From DG towards DQG, one inequality at a time: H₂PPH⁻, (6e, 6o)

The model geometry is Cs, with these bond lengths in Å: P1–P2 2.17; P1–H1 1.44; P2–H2, P2–H3 1.45. Angles: H2–P2–P1 105°, H1–P1–P2 91°. Dihedral: H2–P2–P1–H1 −133°. H is the Coulomb Hamiltonian of 6 electrons in the 6 natural orbitals of a ¹A′ CASSCF/cc-pVDZ solution, with 14 inner orbitals (11 a′, 3 a″) kept full. This finite model is defined by its integrals in double precision, and its lower bounds say nothing about the continuum.

Orbitals (Cs labels; main atomic weights):
1 (a′): σ(P1–P2); P2 3p 39%, P1 3p 34%
2 (a′): σ(P–P, P–H); P2 3p 47%, H2/H3 1s 39%
3 (a″): σ(P2–H2, P2–H3); H2/H3 1s 58%, P2 3p 39%
4 (a′): σ*(P–P, P–H); H2/H3 1s 43%, P2 3p 25%, P2 3s 20%
5 (a″): σ*(P2–H2, P2–H3); P2 3p 49%, H2/H3 1s 41%
6 (a′): σ*(P1–P2); P1 3p 39%, P2 3p 37%, non-valence 12%

The determinant Φ with occupations |222000⟩ lies at −683.1997 hartree. E is H's lowest singlet eigenvalue, in millihartree (mEh) from there, and −E will be called the correlation energy. Starting from the DG lower bound, how much does each short violated inequality of type Q buy?

Energy bounds are rounded outwards (lower ones down, upper ones up). The gaps and percentages that follow come from the printed numbers.

⟨H⟩ is linear in the one- and two-electron density matrices (the moments), so its minimum under conditions that every state obeys is a lower bound, here certified in interval arithmetic. The minimizing moments are called the optimum. With annihilators a, occupations n = a†a and their total N, ⟨B†B⟩ ≥ 0 for any linear combination B of monomials aa (D), a†a† (Q) or a†a (G). The moments are spin-invariant, and obey the sum rules ⟨X(N − 6)⟩ = ⟨XS_z⟩ = 0 for X = 1 or a†a.

Full CI (95 ¹A′ functions) gives a state Ψ with the leading weights |222000⟩ 0.969, |211110⟩ 0.0065, |220020⟩ 0.0044, |220200⟩ 0.0023, |022002⟩ 0.0023, |112002⟩ 0.0021 and occupations 1.982, 1.979, 1.975, 0.025, 0.022, 0.017. Ψ proves E ≤ −41.691 and is numerically exact, so a lower bound's gap to that is its own slack. DG gives E ≥ −45.029, a gap of 8.0% of the correlation energy, and DQG gives E ≥ −43.872 (5.2%, in 0.07 s). Each step below finds a few monomials that expose a violation in the last optimum, imposes the condition on all their combinations (a small block of its matrix), and minimizes again. Progress is given as a share of the way from DG to DQG. Moments are uncertified, and those of the DG optimum include the occupations 1.980, 1.978, 1.973, 0.025, 0.025, 0.020.

Step 1. The optimum violates Q on orbitals 1 [σ(P1–P2)], 3 [σ(P2–H2, P2–H3)] and 5 [σ*(P2–H2, P2–H3)]. Take B₁ = a†₅↑a†₅↓, B₂ = a†₃↑a†₃↓ and B₃ = a†₁↑a†₁↓.
rounded mean of | Ψ | DG
B₁†B₁ = (1−n₅↑)(1−n₅↓) = 1 − n₅↑ − n₅↓ + n₅↑n₅↓ | 0.9840 | 0.9839
B₂†B₂ = (1−n₃↑)(1−n₃↓) = 1 − n₃↑ − n₃↓ + n₃↑n₃↓ | 0.0074 | 0.0058
B₃†B₃ = (1−n₁↑)(1−n₁↓) = 1 − n₁↑ − n₁↓ + n₁↑n₁↓ | 0.0057 | 0.0053
B₁†B₂ = a₅↓a₅↑a†₃↑a†₃↓ = a†₃↑a†₃↓a₅↓a₅↑ | −0.0664 | −0.0840
B₁†B₃ = a₅↓a₅↑a†₁↑a†₁↓ = a†₁↑a†₁↓a₅↓a₅↑ | −0.0105 | −0.0282
B₂†B₃ = a₃↓a₃↑a†₁↑a†₁↓ = a†₁↑a†₁↓a₃↓a₃↑ | 0.0019 | −0.0033
For B = B₁ + 7B₂ + 4B₃, the last column gives ⟨B†B⟩ = 0.9839 + 49×0.0058 + 16×0.0053 − 14×0.0840 − 8×0.0282 − 56×0.0033 = −0.2335, against 0.5306 in Ψ. Then E ≥ −44.919, up by 0.110, and 9.5% of the way.

Step 2. The optimum violates Q on orbitals 1 [σ(P1–P2)], 2 [σ(P–P, P–H)] and 6 [σ*(P1–P2)]. Take B₁ = a†₆↑a†₆↓, B₂ = a†₁↑a†₁↓ and B₃ = a†₂↑a†₂↓.
rounded mean of | Ψ | after step 1
B₁†B₁ = (1−n₆↑)(1−n₆↓) = 1 − n₆↑ − n₆↓ + n₆↑n₆↓ | 0.989 | 0.988
B₂†B₂ = (1−n₁↑)(1−n₁↓) = 1 − n₁↑ − n₁↓ + n₁↑n₁↓ | 0.006 | 0.006
B₃†B₃ = (1−n₂↑)(1−n₂↓) = 1 − n₂↑ − n₂↓ + n₂↑n₂↓ | 0.004 | 0.002
B₁†B₂ = a₆↓a₆↑a†₁↑a†₁↓ = a†₁↑a†₁↓a₆↓a₆↑ | −0.048 | −0.056
B₁†B₃ = a₆↓a₆↑a†₂↑a†₂↓ = a†₂↑a†₂↓a₆↓a₆↑ | −0.034 | −0.058
B₂†B₃ = a₁↓a₁↑a†₂↑a†₂↓ = a†₂↑a†₂↓a₁↓a₁↑ | 0.003 | −0.003
For B = B₁ + 5B₂ + 7B₃, the last column gives ⟨B†B⟩ = 0.988 + 25×0.006 + 49×0.002 − 10×0.056 − 14×0.058 − 70×0.003 = −0.346, against 0.589 in Ψ. Then E ≥ −44.804, up by 0.115, and 19% of the way.

Step 3. The optimum violates Q on orbitals 1 [σ(P1–P2)], 2 [σ(P–P, P–H)], 3 [σ(P2–H2, P2–H3)] and 5 [σ*(P2–H2, P2–H3)]. Take B₁ = a†₅↑a†₅↓, B₂ = a†₃↑a†₃↓ and B₃ = a†₁↑a†₂↓.
rounded mean of | Ψ | after step 2
B₁†B₁ = (1−n₅↑)(1−n₅↓) = 1 − n₅↑ − n₅↓ + n₅↑n₅↓ | 0.9840 | 0.9840
B₂†B₂ = (1−n₃↑)(1−n₃↓) = 1 − n₃↑ − n₃↓ + n₃↑n₃↓ | 0.0074 | 0.0080
B₃†B₃ = (1−n₁↑)(1−n₂↓) = 1 − n₁↑ − n₂↓ + n₁↑n₂↓ | 0.0022 | 0.0036
B₁†B₂ = a₅↓a₅↑a†₃↑a†₃↓ = a†₃↑a†₃↓a₅↓a₅↑ | −0.0664 | −0.0816
B₁†B₃ = a₅↓a₅↑a†₁↑a†₂↓ = a†₁↑a†₂↓a₅↓a₅↑ | 0.0094 | −0.0018
B₂†B₃ = a₃↓a₃↑a†₁↑a†₂↓ = a†₁↑a†₂↓a₃↓a₃↑ | −0.0017 | −0.0030
For B = B₁ + 10B₂ + 7B₃, the last column gives ⟨B†B⟩ = 0.9840 + 100×0.0080 + 49×0.0036 − 20×0.0816 − 14×0.0018 − 140×0.0030 = −0.1168, against 0.3974 in Ψ. Then E ≥ −44.795, up by 0.009, and 20% of the way.

Step 4. The optimum violates Q on orbitals 3 [σ(P2–H2, P2–H3)], 4 [σ*(P–P, P–H)] and 5 [σ*(P2–H2, P2–H3)]. Take B₁ = a†₅↑a†₅↓, B₂ = a†₄↑a†₄↓ and B₃ = a†₃↑a†₃↓.
rounded mean of | Ψ | after step 3
B₁†B₁ = (1−n₅↑)(1−n₅↓) = 1 − n₅↑ − n₅↓ + n₅↑n₅↓ | 0.9840 | 0.9840
B₂†B₂ = (1−n₄↑)(1−n₄↓) = 1 − n₄↑ − n₄↓ + n₄↑n₄↓ | 0.9813 | 0.9837
B₃†B₃ = (1−n₃↑)(1−n₃↓) = 1 − n₃↑ − n₃↓ + n₃↑n₃↓ | 0.0074 | 0.0082
B₁†B₂ = a₅↓a₅↑a†₄↑a†₄↓ = a†₄↑a†₄↓a₅↓a₅↑ | 0.0051 | 0.0062
B₁†B₃ = a₅↓a₅↑a†₃↑a†₃↓ = a†₃↑a†₃↓a₅↓a₅↑ | −0.0664 | −0.0813
B₂†B₃ = a₄↓a₄↑a†₃↑a†₃↓ = a†₃↑a†₃↓a₄↓a₄↑ | −0.0480 | −0.0445
For B = 2B₁ + B₂ + 21B₃, the last column gives ⟨B†B⟩ = 4×0.9840 + 0.9837 + 441×0.0082 + 4×0.0062 − 84×0.0813 − 42×0.0445 = −0.1375, against 0.6075 in Ψ. Then E ≥ −44.792, up by 0.003, and 20% of the way.

Some later steps, taken in the same way:
step | type | the block's lowest eigenvalue | E ≥ | of the way | gap over −E
5 | Q | −0.000005 | −44.792 | 20% | 7.4%

At step 5, withdrawing the block of step 1, 2, 3 or 4 would cost 0.043, 0.094, 0.004 or 0.003 mEh. After step 5 the search finds nothing more to add. After step 5, the whole matrix still has an eigenvalue of −0.011 in Q.